Building a superpotential for the Haken exciton potential, one function at a time

In the continuum in three dimensions, H = −½∇² + V(r) in atomic units, with V(r) = −(1 + 0.5(e^(−2r) + e^(−4r)))/r. Bound the lowest level E with ℓ = 3 and with ℓ = 6 by factorizing H. Errors are relative to the binding energy.

Bounds are rounded outwards (lower ones down, upper ones up). Errors come from the printed numbers, unless stated otherwise.

For ℓ = 3 and any φ(r), let A = d/dr − 4/r + φ. On reduced radial functions H = ½A†A + L, where L = V + ½(φ′ + 8φ/r − φ²), so E ≥ inf L (Barta), as A†A ≥ 0. If the solution of Au = 0 has a finite norm and energy, it gives the upper bound ⟨L⟩. Maximizing inf L is a convex problem. Of 27 candidate terms, each step adds the one that does best and can be rounded and proved in interval arithmetic, with near ties going to the shorter formula. A few of the others, picked by rank, are compared with it, using unrounded and uncertified optima. The tables give each step's bounds, L at a few radii, and the time to round and prove the lower bound. Errors are measured from the middle of the node count's interval.

1. Alone, 1/(20 + r) leaves an error of 14%. Using 1/√r instead would make it about the same, and using e^(−0.05r) instead would make it 1.5 times as large. With φ = 10/(20 + r), L = −1/r + 40/(r(20 + r)) − 55/(20 + r)² − 0.5e^(−2r)/r − 0.5e^(−4r)/r ≥ −0.0355, tightest at r ≈ 16. Here u = r⁴ (20 + r)⁻¹⁰.
2. Adding r e^(−0.2r) removes 81% of the error. That gain would be 96% as large with r/(25 + r²), 12% with e^(−0.2r) and 1.1% with a constant. With φ = 10.8/(20 + r) − 0.08r e^(−0.2r), L = −1/r − 0.36e^(−0.2r) + 0.008r e^(−0.2r) − 0.0032r²e^(−0.4r) + 43.2/(r(20 + r)) + 0.864r e^(−0.2r)/(20 + r) − 63.72/(20 + r)² − 0.5e^(−2r)/r − 0.5e^(−4r)/r ≥ −0.03205, tightest at r ≈ 19. Here u = r⁴ (20 + r)^(−10.8) exp(−2e^(−0.2r) − 0.4r e^(−0.2r)).
3. Adding r e^(−0.0025r²) removes 54% of the error. That gain would be 64% as large with r e^(−0.1r), 28% with a constant and under 1% with 1/r. With φ = 13.3/(20 + r) − 0.1r e^(−0.2r) − 0.0061r e^(−0.0025r²), φ′ = −13.3/(20 + r)² + 0.02(r − 5)e^(−0.2r) + 0.0000305(r² − 200)e^(−0.0025r²) and L ≥ −0.03162, tightest at r ≈ 11 and 22.
4. Adding r/(100 + r²) removes 78% of the error. That gain would be 82% as large with r e^(−0.1r). With φ = 10/(20 + r) − 0.106r e^(−0.2r) − 0.0097r e^(−0.0025r²) + 2.742r/(100 + r²), φ′ = −10/(20 + r)² + 0.0212(r − 5)e^(−0.2r) + 0.0000485(r² − 200)e^(−0.0025r²) − 2.742(10 + r)(r − 10)/(100 + r²)² and L ≥ −0.031332, tightest at r ≈ 8.8, 15 and 26.

A validated node count gives −0.03125009 < E < −0.03125008.
step | lower | error | upper | error | L(6) | L(12) | L(17) | L(24) | L(40) | time
1 | −0.0355 | 14% | −0.0294 | 5.9% | 0.0084 | −0.0329 | −0.0354 | −0.0322 | −0.0236 | 20 ms
2 | −0.03205 | 2.6% | −0.03098 | 0.86% | −0.02837 | −0.03141 | −0.03195 | −0.03130 | −0.02452 | 60 ms
3 | −0.03162 | 1.2% | −0.031201 | 0.16% | −0.02175 | −0.03153 | −0.03148 | −0.03158 | −0.02805 | 0.1 s
4 | −0.031332 | 0.26% | −0.0312414 | 0.028% | −0.02989 | −0.031300 | −0.031320 | −0.031321 | −0.02888 | 0.2 s

Refitting without one term multiplies the final unrounded error by ∞ (1/(20 + r)), 33 (r e^(−0.2r)), 8.6 (r e^(−0.0025r²)) and 4.4 (r/(100 + r²)). At step 3 the dual optimum (uncertified), the lowest-energy distribution that these terms can't rule out, puts probabilities 0.39 and 0.61 at r ≈ 11.0 and 21.7. Its ⟨r⟩ ≈ 17.5 and ⟨V⟩ ≈ −0.0636 compare with the true 18.0 and −0.0625.

For ℓ = 6, L = V + ½(φ′ + 14φ/r − φ²).

1. Alone, 1/√r leaves an error of 7.6%. Using 1/(20 + r) instead would make it 1.4 times as large, and using e^(−0.01r) instead would make it 1.9 times as large. With φ = 1/√r, L = 6.75/r^(3/2) − 1.5/r − 0.5e^(−2r)/r − 0.5e^(−4r)/r ≥ −0.01098, tightest at r ≈ 46. Here u = r⁷ exp(−2√r).
2. Adding r e^(−0.01r) removes 97% of the error. That gain would be 99% as large with a constant. With φ = 0.51/√r + 0.00234r e^(−0.01r), L = 3.4425/r^(3/2) − 1.13005/r + 0.01755e^(−0.01r) − 0.0011934√r e^(−0.01r) − 0.0000117r e^(−0.01r) − 0.0000027378r²e^(−0.02r) − 0.5e^(−2r)/r − 0.5e^(−4r)/r ≥ −0.010227, tightest at r ≈ 36 and 66. Here u = r⁷ exp(−1.02√r + 23.4e^(−0.01r) + 0.234r e^(−0.01r)).
3. Adding a constant removes 92% of the error. That gain would be 78% as large with r/(10000 + r²). With φ = 0.043/√r + 0.000195r e^(−0.01r) + 0.13088, L = 0.29025/r^(3/2) − 0.0847645/r − 0.00562784/√r − 0.0085647872 + 0.0014625e^(−0.01r) − 0.000008385√r e^(−0.01r) − 0.0000264966r e^(−0.01r) − 0.0000000190125r²e^(−0.02r) − 0.5e^(−2r)/r − 0.5e^(−4r)/r ≥ −0.010206, tightest at r ≈ 37 and 64.

A validated node count gives −0.0102040817 < E < −0.0102040816.
step | lower | error | upper | error | L(20) | L(39) | L(51) | L(66) | L(90) | time
1 | −0.01098 | 7.6% | −0.00985 | 3.5% | 0.00047 | −0.01075 | −0.01088 | −0.01014 | −0.00876 | 20 ms
2 | −0.010227 | 0.22% | −0.01020335 | 0.0072% | −0.00894 | −0.010223 | −0.010211 | −0.010227 | −0.010086 | 60 ms
3 | −0.010206 | 0.019% | −0.0102040762 | 0.000053% | −0.010089 | −0.0102059 | −0.0102050 | −0.0102058 | −0.0101926 | 0.1 s

At step 3 the dual optimum (uncertified), the lowest-energy distribution that these terms can't rule out, puts probabilities 0.45 and 0.55 at r ≈ 37.9 and 64.3. Its ⟨r⟩ ≈ 52.4 and ⟨V⟩ ≈ −0.0204 compare with the true 52.5 and −0.0204.

These factorizations alone put the excitation energy between 0.021035 and 0.021128.